Closed-form bounds for a benzenoid C₃₀H₁₈ hydrocarbon of seven rings in the Hubbard model

The molecule is C₃₀H₁₈, with the SMILES c1ccc2cc3c(cc2c1)c1ccccc1c1c3ccc2ccc3ccccc3c21. Its 30 carbons, numbered in that order, have one π orbital each, and the 36 bonds are 1–2–…–10, 11–12–…–30, 1–10, 4–9, 6–18, 7–11, 11–16, 17–30, 21–30 and 24–29. The Hamiltonian is H = −t Σ hᵢⱼ + U Σ nᵢ↑nᵢ↓, where hᵢⱼ = Σσ (c†ᵢσ cⱼσ + h.c.) hops along a bond. Here t = 1 and U = 8, so energies are in units of t.

We bracket E₀, the lowest energy of this finite lattice model with 30 π electrons, from the bond graph and its spectrum. Working figures are rounded, while bounds come from interval arithmetic.

Bounds are rounded outwards (lower ones down, upper ones up), and working figures to the nearest. Gaps and percentages come from the printed bounds, and a percentage after “at least” is rounded down.

The graph is bipartite, with the 15 atoms 1, 3, 5, 7, 9, 12, 14, 16, 18, 20, 22, 24, 26, 28 and 30 on one sublattice and 15 on the other, so by Lieb's theorem the ground state has spin 0. Its adjacency matrix A has no zero eigenvalues, and the eigenvalues are ±x, where y = x² solves y¹⁵ − 36y¹⁴ + 576y¹³ − … − 1089 = 0. So x = 2.61066, 2.37499, 2.17496, 1.95853, 1.75525, 1.56882, 1.39491, 1.30960, 1.25322, 1.15077, 1.05683, 0.82862, 0.69878, 0.61576 and 0.45709. Dropping the repulsion gives E₀ ≥ −2Σx ≥ −42.418.

At half filling the repulsion equals 4Σ(nᵢ − 1)². Give each atom all of its repulsion and half of each hop. Its d neighbours act as one orbital with hopping √d/2, so that star's lowest energy is 2 − √(4 + d). With 18 of degree 2 and 12 of degree 3, E₀ ≥ −18×0.4495 − 12×0.6458 = −15.8406.

Langer and Mattis's bound splits H − 60 by spin, into two copies of Tσ + 2Σsᵢ(nᵢσ − ½), where Tσ is one spin's hopping and sᵢ = 2nᵢ,−σ − 1 = ±1 is conserved. With s the diagonal matrix of those signs, each is at least −½tr√(A² + 4 − 2(As + sA)). Changing sign on one sublattice reverses only the last term, so by concavity it can be dropped:
E₀ ≥ 60 − tr√(A² + 4) ≈ 60 − 2(3.2887 + 3.1049 + 2.9547 + 2.7993 + 2.6610 + 2.5419 + 2.4384 + 2.3906 + 2.3602 + 2.3074 + 2.2621 + 2.1649 + 2.1186 + 2.0926 + 2.0516) = −15.0738, and the certified bound is E₀ ≥ −15.074.

For upper bounds, let the two spins fill the negative levels of −A with opposite staggered potentials ±Δ. At Δ = 3.7, with ω = √(x² + Δ²), each eigenvalue ±x contributes −x²/ω to the hopping energy and Δ/ω to the total staggered moment.

x | eigenvalues | ω | x²/ω | Δ/ω
2.61066 | 2 | 4.52830 | 1.50510 | 0.81708
2.37499 | 2 | 4.39666 | 1.28292 | 0.84155
2.17496 | 2 | 4.29191 | 1.10218 | 0.86209
1.95853 | 2 | 4.18639 | 0.91626 | 0.88382
1.75525 | 2 | 4.09523 | 0.75231 | 0.90349
1.56882 | 2 | 4.01886 | 0.61241 | 0.92066
1.39491 | 2 | 3.95421 | 0.49208 | 0.93571
1.30960 | 2 | 3.92493 | 0.43696 | 0.94269
1.25322 | 2 | 3.90648 | 0.40204 | 0.94714
1.15077 | 2 | 3.87483 | 0.34176 | 0.95488
1.05683 | 2 | 3.84797 | 0.29025 | 0.96155
0.82862 | 2 | 3.79165 | 0.18109 | 0.97583
0.69878 | 2 | 3.76541 | 0.12968 | 0.98263
0.61576 | 2 | 3.75089 | 0.10109 | 0.98643
0.45709 | 2 | 3.72813 | 0.05604 | 0.99245

The hopping energy is −17.20434, and the moment per atom is m = 0.927200. Each atom's double occupancy is (1 − mᵢ²)/4, and uneven moments only lower the total, so this spin-density wave's repulsion is at most 60(1 − m²) ≈ 8.41801, and E₀ ≤ −8.786. A self-consistent unrestricted determinant reaches −8.797, with |n↑ − n↓| = 0.94 (1, 2, 3, 5, 8, 10, 12, 13, 14, 15, 19, 20, 22, 23, 25, 26, 27, 28) and 0.91 (4, 6, 7, 9, 11, 16, 17, 18, 21, 24, 29, 30) on the atoms in brackets.

A product of singlets puts the six-electron ground state on the hexagons {1, 2, 3, 4, 9, 10}, {11, 12, 13, 14, 15, 16}, {17, 18, 19, 20, 21, 30} and {24, 25, 26, 27, 28, 29} (at most −2.0481 each) and the two-electron one on 5–6, 7–8 and 22–23 (4 − √20 = −0.4721 each). The other nine bonds average to zero, so E₀ ≤ −9.608.

With the product of singlets, −15.074 ≤ E₀ ≤ −9.608, a gap of 57% of that state's binding energy from separate atoms. A matrix-product state of bond dimension 200 reaches −11.268, so at least 30% of that gap is on the upper side. Redoing the closed-form constructions at other U, with Δ retuned (to 0, the free determinant, for U ≤ 2), gives:

U | E₀ ≥ | ≤ spin-density wave | ≤ product of singlets | gap to the best of these
0.5 | −38.878 | −38.667 | −34.397 | 0.55%
1 | −35.743 | −34.917 | −31.089 | 2.4%
2 | −30.529 | −27.417 | −25.345 | 11%
4 | −23.171 | −16.501 | −17.160 | 35%
16 | −8.511 | −4.472 | −4.979 | 71%